Bounds on the magnetization curve of the spin-1/2 Heisenberg antiferromagnet on a partly triangle-decorated maple-leaf lattice, J = (1/2, 1, 1, 1/4)

Spins 1/2 sit on the infinite maple-leaf lattice with an extra site joined to both ends of each bond of one kind. Its 2D cell has nine sites (A1 to A6, B1 to B3), and A5(0,−1) is A5 shifted by (0,−1) cells. Each cell's 21 bonds form four symmetry classes:
class 1, J₁ = 1/2: A1–A3, A1–A4, A2–A5(0,−1), A2–A6(−1,−1), A3–A4, A5–A6(−1,0) (original bonds, making triangles)
class 2, J₂ = 1: A1–A2, A3–A6, A4–A5 (original bonds, making dimers)
class 3, J₃ = 1: A1–B1, A2–B1, A3–B2, A4–B3, A5–B3, A6–B2 (making three-site paths)
class 4, J₄ = 1/4: A1–A5(0,−1), A1–A6, A2–A3(−1,−1), A2–A4, A3–A5, A4–A6(−1,0) (original bonds, making hexagons)
H = Σ J Sᵢ·Sⱼ − h Σ Sᶻᵢ counts each bond once, with ħ = 1. Bound the ground-state energy per site e at every h ≥ 0, and the field h* at which all spins become polarized.

Decimal bounds and ranges are rounded outwards (lower ends down, upper ends up), the cone's coefficient of sin²θ up and its highest h down. Gaps come from the rounded bounds.

Let c₁, c₂, c₃, c₄ be the mean of ⟨S·S⟩ over each class, and m that of ⟨Sᶻ⟩, which by site letter is m = (2/3)m(A) + (1/3)m(B). Then e = (1/3)c₁ + (1/3)c₂ + (2/3)c₃ + (1/6)c₄ − hm. A piece with total spin T has Tᶻ ≤ T, so any rising line under its levels, plotted against T, is an operator inequality in Tᶻ. Averaged over the piece's symmetry copies, it holds for these means in any state. S₁, S₂, … are a piece's spins as listed, and a sum of spins shares its letter with its quantum number.

The bond A1–A3 has levels −3/4, 1/4 at T = 0, 1, so c₁ ≥ max[−3/4, 2m(A) − 3/4].
The bond A1–A2 likewise gives c₂ ≥ max[−3/4, 2m(A) − 3/4].
The bond A1–B1 likewise gives c₃ ≥ max[−3/4, m(A) + m(B) − 3/4].
The bond A1–A5(0,−1) likewise gives c₄ ≥ max[−3/4, 2m(A) − 3/4].
(a) On the triangle {A1, A2, B1}, T = S₁+S₂+S₃ gives S₁·S₂ + S₁·S₃ + S₂·S₃ = (1/2)T(T+1) − 9/8. Its lowest level for each T is −3/4, 3/4 at T = 1/2, 3/2, and Tᶻ averages to 2m(A) + m(B). So
  c₂ + 2c₃ ≥ max[−3/4, 3m(A) + (3/2)m(B) − 3/2].
(b) The triangle {A1, A3, A4} has the levels of (a), and Tᶻ averages to 3m(A). So
  3c₁ ≥ max[−3/4, (9/2)m(A) − 3/2].
(c) On the 5-site piece {A1, A6, A5(0,−1), A3, A4}, K = S₄+S₅, L = S₂+S₃+K and T = S₁+L give 2S₁·L + S₄·S₅ = T(T+1) − L(L+1) + (1/2)K(K+1) − 3/2. Its lowest level for each T is −11/4, −11/4, 9/4 at T = 1/2, 3/2, 5/2, and Tᶻ averages to 5m(A). So
  5c₁ + 4c₄ ≥ max[−11/4, 25m(A) − 41/4].

Minimizing e under these, with c₁ ≤ 1/4, c₂ ≤ 1/4, c₃ ≤ 1/4, c₄ ≤ 1/4, |m(A)| ≤ 1/2 and |m(B)| ≤ 1/2, gives a broken line:
h | optimal c₁, c₂, c₃, c₄ | optimal m(A), m(B) | e ≥
0 to 3/2 | −1/4, 1/12, −5/12, −3/8 | 1/6, 1/6 | −19/48 − (1/6)h
3/2 to 57/32 | −1/4, −1/12, −1/12, −3/8 | 1/6, 1/2 | −11/48 − (5/18)h
57/32 to 11/4 | −29/124, −9/124, −9/124, −49/124 | 11/62, 1/2 | −161/744 − (53/186)h
above 11/4 | 1/4, 1/4, 1/4, 1/4 | 1/2, 1/2 | 3/8 − (1/2)h
As e is concave in h, and its slope is at least −1/2, only the corners need proof, each by a positive combination of the inequalities:
  h = 0: e = (1/3)(c₂ + 2c₃) + (1/8)c₁ + (1/24)(5c₁ + 4c₄) ≥ −1/4 − 1/32 − 11/96 = −19/48
  h = 3/2: e = (1/6)(2c₂ + 4c₃ − 6m(A) − 3m(B)) + (1/8)c₁ + (1/24)(5c₁ + 4c₄) ≥ −1/2 − 1/32 − 11/96 = −31/48
  h = 57/32: e = (3/32)(−m(B)) + (1/6)(2c₂ + 4c₃ − 6m(A) − 3m(B)) + (1/16)(2c₁ − 3m(A)) + (1/24)(5c₁ + 4c₄) ≥ −3/64 − 1/2 − 1/16 − 11/96 = −139/192
  h = 11/4: e = (5/12)(−m(B)) + (1/6)(c₄ − 2m(A)) + (1/6)(2c₂ + 4c₃ − 6m(A) − 3m(B)) + (1/6)(2c₁ − 3m(A)) ≥ −5/24 − 1/8 − 1/2 − 1/6 = −1

Trial states give upper bounds. In the cone state the spins have azimuth 0° at A1, 90° at A2, 120° at A3, 240° at A4, 330° at A5, 210° at A6, 225° at B1, 345° at B2, 105° at B3, advancing by 120° and 120° per cell along the axes, and one polar angle θ. So e ≤ −0.1956 sin²θ + (3/8) cos²θ − (1/2)h cos θ, which is least at cos θ ≈ 0.4381 h, up to 1.
State 1 has each class-2 bond at its lowest level with T = Tᶻ = 0, and the other spins up: c₁ = 0, c₂ = −3/4, c₃ = 0, c₄ = 0 and m = 1/6, so e ≤ −1/4 − (1/6)h.
State 2 has all spins up: c₁ = 1/4, c₂ = 1/4, c₃ = 1/4, c₄ = 1/4 and m = 1/2, so e ≤ 3/8 − (1/2)h.

The pieces are added one at a time below. Gaps are relative to 0.250, the size of the trial energy at h = 0. The last column is what the inequalities allow once e is at most the trial energy, before that is rounded.
h | e ≥ from bonds | with (a) | with (b) | with (c) | e ≤ | gap | m over its saturated value
0 | −1.125 | −0.625 | −0.459 | −0.396 | −0.250 (state 1) | 58% | ≤ 0.53
0.5 | −1.125 | −0.709 | −0.542 | −0.480 | −0.333 (state 1) | 59% | ≤ 0.60
1 | −1.125 | −0.792 | −0.625 | −0.563 | −0.416 (state 1) | 59% | 0.04 to 0.67
1.5 | −1.125 | −0.875 | −0.709 | −0.646 | −0.500 (state 1) | 58% | 0.13 to 0.80
2 | −1.125 | −0.959 | −0.792 | −0.787 | −0.633 (cone) | 62% | 0.23 to 0.98
2.5 | −1.209 | −1.042 | −0.931 | −0.929 | −0.875 (state 2) | 22% | 0.45 to 1.00

Above h = 11/4 the lower bound equals the polarized state's energy, so h* ≤ 11/4. The cone is lower than that state up to h = 2.282. Small tilts εu, with u = 8, −8, −3, −3, 3, −3, 0, 2, 0 on A1, A2, A3, A4, A5, A6, B1, B2, B3 and reversed with each step along the first axis, do better. As Σ(uᵢ − uⱼ)² is 484, 292, 196 and 364 by class, they change a cell's energy by ε²/2 times hΣSᵢuᵢ² − ΣJSᵢSⱼ(uᵢ − uⱼ)² = 84h − 821/4, which is negative for h < 821/336. So 2.443 ≤ h* ≤ 2.750.